⁴³Sc in the d3/2–f7/2 shell model with a surface delta force, spin 11/2

⁴³Sc is modelled as five protons and six neutrons outside an inert ³²S core, in the finite basis of the orbits 0d3/2 and 0f7/2 at ε = 0 and 2.9 MeV. They interact only through the surface delta force −4πA δ(Ω₁₂), with all radial integrals set to 1 and A = 0.4 MeV for pairs of isospin 0 and 0.6 MeV for isospin 1. Bound E, the lowest of the 6,569 levels with spin I = 11/2 and either parity.

Bounds are rounded outwards (lower ones down, upper ones up). Gaps come from the printed numbers.

Diagonal elements of the interaction V, in MeV:
d3/2–d3/2, J = 0…3: −1.20, −0.48, −0.24, −0.48
d3/2–f7/2, J = 2…5: −1.37, −0.46, −0.30, −0.58 (T = 0) and 0, −0.23, 0, −0.73 (T = 1)
f7/2–f7/2, J = 0…7: −2.40, −0.84, −0.57, −0.39, −0.28, −0.38, −0.14, −0.65
Between J = 0 pairs in d3/2, f7/2, V ≈ [−1.20, −1.70; −1.70, −2.40].

Average over all determinants of protons (d3/2)⁴ (f7/2)¹, neutrons (d3/2)⁴ (f7/2)². Pair counts times means of the unrounded V, isospin 0 then 1, are 10·(−0.480) + 18·(−0.400) for d3/2–d3/2, 6·(−0.600) + 18·(−0.300) for d3/2–f7/2 and (9/8)·(−0.533) + 1.875·(−0.343) for f7/2–f7/2. With Σε = 8.7, this centroid, taken without regard to spin, is −13.54.

H is the sum over 55 pairs of V + (ε₁ + ε₂)/10, whose lowest eigenvalues, with their (J, T), are at least −3.236 (0⁺, 1), −1.082 (2⁻, 0), −0.933 (1⁺, 0) and −0.530 (3⁺, 0). So E ≥ 55·(−3.236) ≥ −177.98. By Sasaki's bound one pair state holds at most (11 − 1)/2 = 5 pairs, so filling the multiplets gives E ≥ 15·(−3.236) + 25·(−1.082) + 15·(−0.933) ≥ −89.59.

Minimizing ⟨H⟩ over two-body density matrices that obey necessary conditions gives a lower bound. Coupled to good angular momentum, the matrix has 24 entries, with ⟨I²⟩ = 143/4 (which fixes the spin only on average) and ⟨T²⟩ ≥ 3/4. D, Q and G require ⟨O†O⟩ ≥ 0 for O = aa, a†a† and a†a, and T1 and T2 require ⟨O†O + OO†⟩ ≥ 0 for a†a†a† and a†a†a, in blocks labelled by the rank, parity and isospin of O. Where a row's optimum clearly violates a block not yet imposed, one is named.
conditions | blocks, largest size | E ≥ | gap | violated eigenvalue | time
D | 16, 2 | −106.90 | 5002% | G(1⁺, 0): −5.6 | 20 ms
DQ | 32, 2 | −103.70 | 4827% | G(1⁺, 0): −3.8 | 30 ms
DG | 40, 2 | −21.22 | 320% | Q(0⁺, 1): −0.16 | 40 ms
DQG | 56, 2 | −20.83 | 298% | T2(5/2⁻, 1/2): −0.11 | 50 ms
+T1 | 89, 7 | −20.69 | 291% | T2(7/2⁻, 1/2): −0.098 | 0.1 s
+T2 | 128, 20 | −19.09 | 203% | – | 0.3 s
From above, diagonalization in the better parity sector (16,330 states, 2 s) gives −15.37. So −19.09 ≤ E ≤ −15.37 MeV, with the lower bound from the +T2 row, whose own certificate isn't printed. Gaps to that upper bound are shares of 1.83 MeV, the trial state's gain below the centroid.

In the trial state, the DQG certificate's squares make up its gap of 5.46 MeV (G 98%, D 1%, Q 1%). Of its 24 G blocks, these matter most. Listed, from unrounded values, are the lowest eigenvalue at the DQ optimum, the MeV lost if the block is dropped, its squares' value in the trial state, and the main transitions in its leading square.
block | eigenvalue | loss | value | transitions
(2⁻, 1) | −0.58 | 2.9 | 0.66 | 89% f7/2→d3/2, 11% d3/2→f7/2
(3⁺, 0) | −3.74 | 2.3 | 1.39 | 71% f7/2→f7/2, 29% d3/2→d3/2
(4⁻, 0) | −2.32 | 1.7 | 0.20 | 97% f7/2→d3/2
(2⁻, 0) | −2.68 | 1.5 | 0.23 | 88% f7/2→d3/2, 12% d3/2→f7/2
(1⁺, 1) | −1.88 | 1.3 | 0.55 | 71% f7/2→f7/2, 29% d3/2→d3/2
(5⁺, 0) | −1.33 | 1.2 | 1.18 | 100% f7/2→f7/2
(1⁺, 0) | −3.77 | 0.51 | 0.08 | 90% d3/2→d3/2, 10% f7/2→f7/2
(5⁻, 0) | −2.30 | 0.50 | 0.29 | 82% f7/2→d3/2, 18% d3/2→f7/2

The orbits' occupations (uncertified), and the number of pairs in the fullest J = 0 isotriplet:
optimum | d3/2 | f7/2 | pairs
DQ | 4.00 | 7.00 | 31.40
DQG | 6.66 | 4.34 | 3.77
+T1 | 6.70 | 4.30 | 3.82
+T2 | 7.00 | 4.00 | 3.32
diagonalization | 7.41 | 3.59 | 2.94

The lowest level of each of these spins, with the same H, has these two lower bounds and upper bound:
I | DQG | +T2 | E ≤
1/2 | −21.48 | −20.14 | −15.28
3/2 | −21.43 | −20.09 | −17.04
5/2 | −21.34 | −19.94 | −15.30
7/2 | −21.21 | −19.73 | −18.05
9/2 | −21.04 | −19.44 | −15.60
11/2 | −20.83 | −19.09 | −15.37
13/2 | −20.59 | −18.67 | −15.07
These figures can't order I = 1/2, 3/2, 5/2, 9/2, 11/2 or 13/2 against I = 7/2.